Three bosons around a charge 26 in a plasma of screening length 5/26

In atomic units and in the continuum, three bosons around a fixed nucleus have H = Σ (pᵢ²/2 − 26y(rᵢ)) + Σ y(rᵢⱼ), with y = e^(−5.2r)/r and three pairs. Bound the lowest energy E.

Final and intermediate bounds are rounded outwards (lower ones down, upper ones up). Gaps come from the printed bounds.

1. Hulthén's potential. The s levels of Hulthén's −26δ/(e^(δr) − 1) are −(26/k − kδ/2)₊²/2, for k = 1, 2, …. The same formula with k > ℓ bounds the others, as lowering the centrifugal 1/r² to δ²/(4 sinh²(δr/2)) keeps it solvable. With δ = 5.2 that potential lies below −26y, so without repulsion E ≥ −3·23.4²/2 = −821.34.
δ = 10.4 fits better: with x = 5.2r, y exceeds δ/(e^(δr) − 1) by 5.2e^(−x)(1/x − 1/sinh x) ≤ 5.2x·e^(−x)/6 < 5.2/16. That costs at most 8.45 a particle, and E ≥ −3·(20.8²/2 + 8.45) = −674.31.

2. Bazley's projection. That potential's ground state is (e^(−20.8r) − e^(−31.2r))/r, at −216.32, and everything else lies at least 212.94 higher. In it
⟨e^(5.2r)⟩ = (1/36.4 − 2/46.8 + 1/57.2)/(1/41.6 − 2/52 + 1/62.4) ≤ 1.386,
⟨r·e^(5.2r)⟩ = (1/36.4² − 2/46.8² + 1/57.2²)/(1/41.6 − 2/52 + 1/62.4) ≤ 0.09188.
As 1/y(r₁₂) ≤ (r₁ + r₂)e^(5.2(r₁ + r₂)), Cauchy–Schwarz makes y(r₁₂) at least 1/(2·1.386·0.09188) ≥ 3.926 times the projector on two such orbitals. With n particles in the orbital, the extra energy is at least 3·3.926 (n = 3), 3.926 + 212.94 (n = 2), 2·212.94 (n = 1) or 3·212.94 (n = 0). So E ≥ −674.31 + 3·3.926 ≥ −662.54.

3. Trial states. In e^(−26r), ⟨y(r)⟩ = 4·26³/57.2² ≥ 21.4876. The distance u = r₁₂ has the density (8788u² + 456976u³ + 23762752u⁴/3)e^(−52u), so ⟨y(r₁₂)⟩ = 26³/(2·57.2²) + 2·26⁴/57.2³ + 4·26⁵/57.2⁴ ≤ 12.010. Hence E ≤ 3·(26²/2 − 26·21.4876) + 3·12.010 ≤ −626.00.
In e^(−24.7r), ⟨y(r)⟩ = 4·24.7³/54.6² ≥ 20.2192 and ⟨y(r₁₂)⟩ = 24.7³/(2·54.6²) + 2·24.7⁴/54.6³ + 4·24.7⁵/54.6⁴ ≤ 11.239. Hence E ≤ 3·(24.7²/2 − 26·20.2192) + 3·11.239 ≤ −628.24.

Result: −662.54 ≤ E ≤ −628.24. Relative to the trial state's total binding, 628.24, the gaps are 30.7% (δ = 5.2), 7.3% (δ = 10.4) and 5.5% (Bazley). With one particle fewer the energy is at least −2·(216.32 + 8.45) + 3.926 ≥ −445.62, so the last one is bound by at least 182.62.

Second case. Three bosons around a fixed nucleus have H = Σ (pᵢ²/2 − 26y(rᵢ)) + Σ y(rᵢⱼ), with y = e^(−9.1r)/r and three pairs.

1. Hulthén's potential. With δ = 9.1 that potential lies below −26y, so without repulsion E ≥ −3·21.45²/2 ≥ −690.16.
δ = 18.2 fits better: with x = 9.1r, y exceeds δ/(e^(δr) − 1) by 9.1e^(−x)(1/x − 1/sinh x) ≤ 9.1x·e^(−x)/6 < 9.1/16. That costs at most 14.788 a particle, and E ≥ −3·(16.9²/2 + 14.788) ≥ −472.78.

2. Bazley's projection. That potential's ground state is (e^(−16.9r) − e^(−35.1r))/r, at −142.805, and everything else lies at least 142.805 higher. In it
⟨e^(9.1r)⟩ = (1/24.7 − 2/42.9 + 1/61.1)/(1/33.8 − 2/52 + 1/70.2) ≤ 1.906,
⟨r·e^(9.1r)⟩ = (1/24.7² − 2/42.9² + 1/61.1²)/(1/33.8 − 2/52 + 1/70.2) ≤ 0.1528.
As 1/y(r₁₂) ≤ (r₁ + r₂)e^(9.1(r₁ + r₂)), Cauchy–Schwarz makes y(r₁₂) at least 1/(2·1.906·0.1528) ≥ 1.716 times the projector on two such orbitals. With n particles in the orbital, the extra energy is at least 3·1.716 (n = 3), 1.716 + 142.805 (n = 2), 2·142.805 (n = 1) or 3·142.805 (n = 0). So E ≥ −472.78 + 3·1.716 ≥ −467.64.

3. Trial states. In e^(−26r), ⟨y(r)⟩ = 4·26³/61.1² ≥ 18.8320. The distance u = r₁₂ has the density (8788u² + 456976u³ + 23762752u⁴/3)e^(−52u), so ⟨y(r₁₂)⟩ = 26³/(2·61.1²) + 2·26⁴/61.1³ + 4·26⁵/61.1⁴ ≤ 9.7709. Hence E ≤ 3·(26²/2 − 26·18.8320) + 3·9.7709 ≤ −425.58.
In e^(−23.6r), ⟨y(r)⟩ = 4·23.6³/56.3² ≥ 16.5874 and ⟨y(r₁₂)⟩ = 23.6³/(2·56.3²) + 2·23.6⁴/56.3³ + 4·23.6⁵/56.3⁴ ≤ 8.4647. Hence E ≤ 3·(23.6²/2 − 26·16.5874) + 3·8.4647 ≤ −432.98.

Result: −467.64 ≤ E ≤ −432.98. Relative to the trial state's total binding, 432.98, the gaps are 59.4% (δ = 9.1), 9.2% (δ = 18.2) and 8.0% (Bazley). With one particle fewer the energy is at least −2·(142.805 + 14.788) + 1.716 = −313.47, so the last one is bound by at least 119.51.

Third case. Three bosons around a fixed nucleus have H = Σ (pᵢ²/2 − 26y(rᵢ)) + Σ y(rᵢⱼ), with y = e^(−13r)/r and three pairs.

1. Hulthén's potential. With δ = 13 that potential lies below −26y, so without repulsion E ≥ −3·19.5²/2 = −4563/8 ≥ −570.38.
δ = 26 fits better: with x = 13r, y exceeds δ/(e^(δr) − 1) by 13e^(−x)(1/x − 1/sinh x) ≤ 13x·e^(−x)/6 < 13/16. That costs at most 21.125 a particle, and E ≥ −3·(13²/2 + 21.125) = −2535/8 ≥ −316.88.

2. Bazley's projection. That potential's ground state is (e^(−13r) − e^(−39r))/r, at −84.5, and everything else lies at least 84.5 higher. In it
⟨e^(13r)⟩ = (1/13 − 2/39 + 1/65)/(1/26 − 2/52 + 1/78) = 3.2,
⟨r·e^(13r)⟩ = (1/13² − 2/39² + 1/65²)/(1/26 − 2/52 + 1/78) ≤ 0.3775.
As 1/y(r₁₂) ≤ (r₁ + r₂)e^(13(r₁ + r₂)), Cauchy–Schwarz makes y(r₁₂) at least 1/(2·3.2·0.3775) ≥ 0.4139 times the projector on two such orbitals. With n particles in the orbital, the extra energy is at least 3·0.4139 (n = 3), 0.4139 + 84.5 (n = 2), 2·84.5 (n = 1) or 3·84.5 (n = 0). So E ≥ −316.88 + 3·0.4139 ≥ −315.64.

3. Trial states. In e^(−26r), ⟨y(r)⟩ = 4·26³/65² = 16.64. The distance u = r₁₂ has the density (8788u² + 456976u³ + 23762752u⁴/3)e^(−52u), so ⟨y(r₁₂)⟩ = 26³/(2·65²) + 2·26⁴/65³ + 4·26⁵/65⁴ = 8.0704. Hence E ≤ 3·(26²/2 − 26·16.64) + 3·8.0704 ≤ −259.70.
In e^(−22r), ⟨y(r)⟩ = 4·22³/57² ≥ 13.1092 and ⟨y(r₁₂)⟩ = 22³/(2·57²) + 2·22⁴/57³ + 4·22⁵/57⁴ ≤ 6.1214. Hence E ≤ 3·(22²/2 − 26·13.1092) + 3·6.1214 ≤ −278.15.

Result: −315.64 ≤ E ≤ −278.15. Relative to the trial state's total binding, 278.15, the gaps are 105% (δ = 13), 13.9% (δ = 26) and 13.5% (Bazley). With one particle fewer the energy is at least −2·(84.5 + 21.125) + 0.4139 ≥ −210.84, so the last one is bound by at least 67.31.